Zero-range trimers of one atom each of ¹⁷⁴Yb, ⁴¹K and ²³Na

One atom each of ¹⁷⁴Yb, ⁴¹K and ²³Na are at rest in the continuum, with orbital angular momentum L = 0. Units are such that ħ²/2m = 23/174, 23/41 and 1. The ¹⁷⁴Yb–⁴¹K, ¹⁷⁴Yb–²³Na and ⁴¹K–²³Na pairs have zero-range s-wave forces, which act only while the third particle's wave number q is below Λ = 1. The scattering length is a₁ = −20, −200, −1000, ∞, 5000, 300 or 40 for the first, with a₂ = −300 and a₃ = −10. Enclose the trimers' energies E = −B.

Bounds and ranges are rounded outwards (lower ends down, upper ends up), with λ and each entry of Schur's maximum rounded up. Percentage excesses come from the printed bounds.

Counting levels. Below the dimer threshold, the number of levels under −B equals the number of eigenvalues above 1 of the Skorniakov–Ter-Martirosian kernel K(q, q′) on 0 < q < Λ (Birman–Schwinger). With k = ħ²/2m, a pair ij and its spectator l have kinetic energy κp² + νq², where κ = kᵢ + kⱼ and ν = kₗ + kᵢkⱼ/κ, and d(q) is the pair's inverse scattering amplitude. Passing a particle k from a pair κ to a pair κ′ contributes w/(π sin φ) times the Legendre function Q₀(z) = artanh(1/z), where sin φ = k/√(κκ′) and w counts the exchanges:
¹⁷⁴Yb–⁴¹K has κ ≈ 0.6932 and ν ≈ 1.107, so d₁(q) = √(1.597q² + 1.443B) − 1/a₁;
¹⁷⁴Yb–²³Na has κ = 197/174 and ν ≈ 0.6777, so d₂(q) = √(0.5986q² + (174/197)B) − 1/a₂;
⁴¹K–²³Na has κ = 64/41 and ν ≈ 0.4916, so d₃(q) = √(0.3149q² + (41/64)B) − 1/a₃;
w = 1 and sin φ ≈ 0.1492 give K₁₂ ≈ 2.133 Q₀[((197/174)q² + 0.6932q′² + B)/((23/87)qq′)]/√(d₁(q) d₂(q′));
w = 1 and sin φ ≈ 0.5393 give K₁₃ ≈ 0.5902 Q₀[((64/41)q² + 0.6932q′² + B)/((46/41)qq′)]/√(d₁(q) d₃(q′));
w = 1 and sin φ ≈ 0.7522 give K₂₃ ≈ 0.4232 Q₀[((64/41)q² + (197/174)q′² + B)/(2qq′)]/√(d₂(q) d₃(q′)).
K is symmetric, and its other blocks vanish. These decimals are rounded, and everything is calculated from the unrounded κ, ν and sin φ.

Scale invariance. At B = 1/a = 0 and without the cut-off, each block multiplies q^(is − 1/2) by 2w sinh(φs)/[s sin 2φ cosh(πs/2)], with q measured in units of √κ. At s = 0 these form the matrix [0, 1.0151, 1.2542; 1.0151, 0, 1.7178; 1.2542, 1.7178, 0], whose top eigenvalue is at most λ = 2.681. It falls to 1 at s₀ ∈ [1.10740, 1.10741], so when every a is infinite there is an Efimov tower, with energy ratios tending to exp(2π/s₀) ≈ 291.1. Since Q₀ is positive and falls as B grows, Schur's test rules out levels below −B if d(q) ≥ λq√(ν/κ) for all q < Λ. Take a₁ = 300, where the threshold is at B ≈ 7.702×10⁻⁶. The worst q is Λ, so B ≤ max of κ(λΛ√(ν/κ) + 1/a)² − νΛ², that is of 6.87, 4.18 and 2.59.

Sharper tests. A trace of K² or K⁴ below 1 also excludes levels. For two-sided bounds, K is interpolated at n Gauss points on each of about 7 panels (more at shallower depths). Analyticity bounds the error in the Hilbert–Schmidt norm by a δ ∝ 3⁻ⁿ, and no eigenvalue moves by more. For the lowest level:
test | B ≥ | B ≤ | its excess over the best lower bound | time
Schur's test | – | 6.87 | 23189% | <0.01 s
tr K² < 1 | – | 0.0725 | 146% | 0.2 s
tr K⁴ < 1 | – | 0.0356 | 21% | 0.2 s
n = 7, δ ≈ 0.075 | 0.010 | 0.047 | 59% | 0.3 s
n = 10, δ ≈ 0.0028 | 0.0289 | 0.0301 | 2.0% | 0.2 s
n = 14, δ ≈ 3.4×10⁻⁵ | 0.029492 | 0.029506 | 0.025% | 0.3 s
n = 19, δ ≈ 1.4×10⁻⁷ | 0.02949875 | 0.02949889 | 0.00047% | 0.4 s
At that level K's largest eigenvalues in size are about 1.000, −0.621, −0.380, 0.208 and −0.140; all but the 1 are slack in the traces. The leading eigenvector is 27% ¹⁷⁴Yb–⁴¹K, 36% ¹⁷⁴Yb–²³Na and 37% ⁴¹K–²³Na. As the depth below threshold shrinks, the three highest eigenvalues rise (uncertified; the trace runs over all, unrounded):
depth | first | second | third | tr K²
3 | 0.0604 | 0.00047 | 6.9×10⁻⁶ | 0.005638
0.3 | 0.4372 | 0.0325 | 0.00330 | 0.2955
0.03 | 0.9965 | 0.2066 | 0.0463 | 1.590
0.003 | 1.345 | 0.4521 | 0.1497 | 3.106
0.0003 | 1.499 | 0.6502 | 0.2723 | 4.198
3×10⁻⁶ | 1.573 | 0.8431 | 0.4537 | 5.347
3×10⁻⁸ | 1.580 | 0.8825 | 0.5002 | 5.631

The spectrum, with n = 19 (14 for the last column) and up to five levels. Depths are measured from the threshold.
a₁ | threshold B | depths of the levels | any other is shallower than
−20 | 0 | [0.02532, 0.02533] | 1×10⁻⁹
−200 | 0 | [0.02879, 0.02880] | 1×10⁻⁹
−1000 | 0 | [0.02912, 0.02913] | 1×10⁻⁹
∞ | 0 | [0.02921, 0.02922] | 1×10⁻⁹
5000 | 2.773×10⁻⁸ | [0.02923, 0.02924] | 1×10⁻⁹
300 | 7.702×10⁻⁶ | [0.02949, 0.02950] | 1×10⁻⁹
40 | 0.0004332 | [0.03100, 0.03101] | 4×10⁻⁸
At a₁ = −20, −200 and −1000 the trimer is Borromean, as no pair binds.